The head of the 3 ← 0 band of ⁷²Ge⁸⁰Se

For the ¹Σ⁺ state of ⁷²Ge⁸⁰Se, let ρ = r/(2.159 Å) > 0 be the scaled bond length and z = 1 − 1/ρ. At rotational quantum number J, in cm⁻¹,

H_J = 0.09554(−d²/dρ² + J(J + 1)/ρ²) + V, V = 433800z² − 451000z³ − 693000z⁴ − 895000z⁵ + 31000000z⁶.

The constant B = 0.09554 belongs to the reduced mass 37.854 u. V was fitted to CCSD(T)/def2-TZVPP energies from 1.95 to 2.46 Å (rms error 2 cm⁻¹ about its unrounded minimum) and made to keep a single well outside that range; the rounded numbers define H_J.

Its eigenvalues are E(v, J), v = 0, 1, …. The R branch has lines R(J) = E(3, J + 1) − E(0, J). Find a J at which they stop rising and turn back, and prove it. All claims are about this model, not about experiment.

Bounds, including derived ones, are rounded outwards (lower ones down, upper ones up). Widths come from the rounded bounds, not all of which are printed.

An uncertified grid solution has rotational constants B₀ = 0.0954024 and B₃ = 0.0945696. With m = J + 1 the lines are then near 1209.67 + 0.189972m − 0.0008328m², highest at J ≈ 113.1. The centrifugal term −4Dm³, with D = 0.09554²/433800 = 2.10×10⁻⁸, moves this to 111.2, and the grid's own lines peak at J = 111. A proof needs opposite signs for

R(111) − R(110) = E(3, 112) − E(3, 111) − E(0, 111) + E(0, 110),
R(112) − R(111) = E(3, 113) − E(3, 112) − E(0, 112) + E(0, 111).

Upper bounds alone decide neither. Sharp lower bounds up to v = 3 need a rough one on v = 4. Sturm's theorem gives V ≥ 360000(z − 0.0007)² − 2 on z < 1. This Kratzer potential has the exact levels 360000·0.9993²·(1 − g/n²) − 2, with g = 360000/0.09554 = 3768055.26 and n = v + ½ + √(g + (J + ½)²). Hence E(4, 110) ≥ 2812.1 (n = 1948.790491), E(4, 111) ≥ 2833 (n = 1948.847581), E(4, 112) ≥ 2854.1 (n = 1948.905183) and E(4, 113) ≥ 2875.3 (n = 1948.963297).

At J = 112, the 4 functions ρ^(2113 + k) exp(−2100ρ), k = 0, 1, 2, 3, have Ritz values θ = 1407.34089, 1809.06319, 2208.83712, 2606.72659, rounded up. The residuals (H − θᵢ)φᵢ of the Ritz vectors have the Gram matrix

G ≈ [0.7763049, −7.109346, −0.1741989, 0.1037207; −7.109346, 65.75027, −6.836290, 8.260758; −0.1741989, −6.836290, 166.6915, −15.10160; 0.1037207, 8.260758, −15.10160, 330.7068].

The distances to 2854.1 are d = 1446.759, 1045.037, 645.2629, 247.3734. Lehmann's lower bounds are the eigenvalues of the matrix form of Temple's formula,

θᵢδᵢⱼ − Gᵢⱼ/√(dᵢdⱼ) ≈ [1407.34035, 0.00578, 0.00018, −0.00017; 0.00578, 1809.00027, 0.00833, −0.01625; 0.00018, 0.00833, 2208.57879, 0.03780; −0.00017, −0.01625, 0.03780, 2605.38971],

namely E(0, 112) ≥ 1407.34034, E(1, 112) ≥ 1809.00026, E(2, 112) ≥ 2208.57878 and E(3, 112) ≥ 2605.38971.

The table's first two rows take their upper bounds from ρ^2113 to ρ^2116, times exp(−2100ρ), and each later row adds one power at either end. Widths of enclosures are relative to 2B = 0.19108, the spacing of lines near the band's origin. Bounds that are not printed are kept to 7 decimals. Lehmann's times leave out optimizing the Kratzer potential and the exponents.

lower bounds | width of E(0, 112) | width of E(3, 112) | R(111) − R(110) | R(112) − R(111) | time
Kratzer | 11400% | 62200% | [−141, 141] | [−141, 141] | 300 ms
Lehmann, 4 functions | 0.29% | 700% | [−1.4, 1.4] | [−1.4, 1.4] | 50 ms
Lehmann, 6 functions | 0.00099% | 693% | [−1.4, 1.4] | [−1.4, 1.4] | 20 ms
Lehmann, 8 functions | 5.2×10⁻⁵% | 0.48% | [−0.0009, 0.0011] | [−0.0026, −0.0007] | 30 ms
Lehmann, 10 functions | 5.2×10⁻⁵% | 0.015% | [0.000080, 0.000137] | [−0.001672, −0.001611] | 40 ms
Lehmann, 12 functions | 5.2×10⁻⁵% | 0.00016% | [0.0001088, 0.0001096] | [−0.0016410, −0.0016401] | 50 ms

Both signs are first decided with 10 functions. The last row gives

J | E(0, J) | E(3, J + 1) | R(J)
110 | [1365.0247334, 1365.0247335] | [2585.3817364, 2585.3817367] | [1220.3570029, 1220.3570033]
111 | [1386.0887384, 1386.0887385] | [2606.4458506, 2606.4458509] | [1220.3571121, 1220.3571125]
112 | [1407.3404022, 1407.3404023] | [2627.6958738, 2627.6958742] | [1220.3554715, 1220.3554720]

So the R branch of ⁷²Ge⁸⁰Se turns back at J = 111, about 10.7 cm⁻¹ above the band's origin. The rigid estimate 113.1 is 2 lines too late, and the corrected one, 111.2, names the right line.

Gaps and ratios use the printed bounds unless stated. Intermediate decimals and uncertified values are each rounded from full precision, but the formula for the lines and both estimates of J use the printed constants.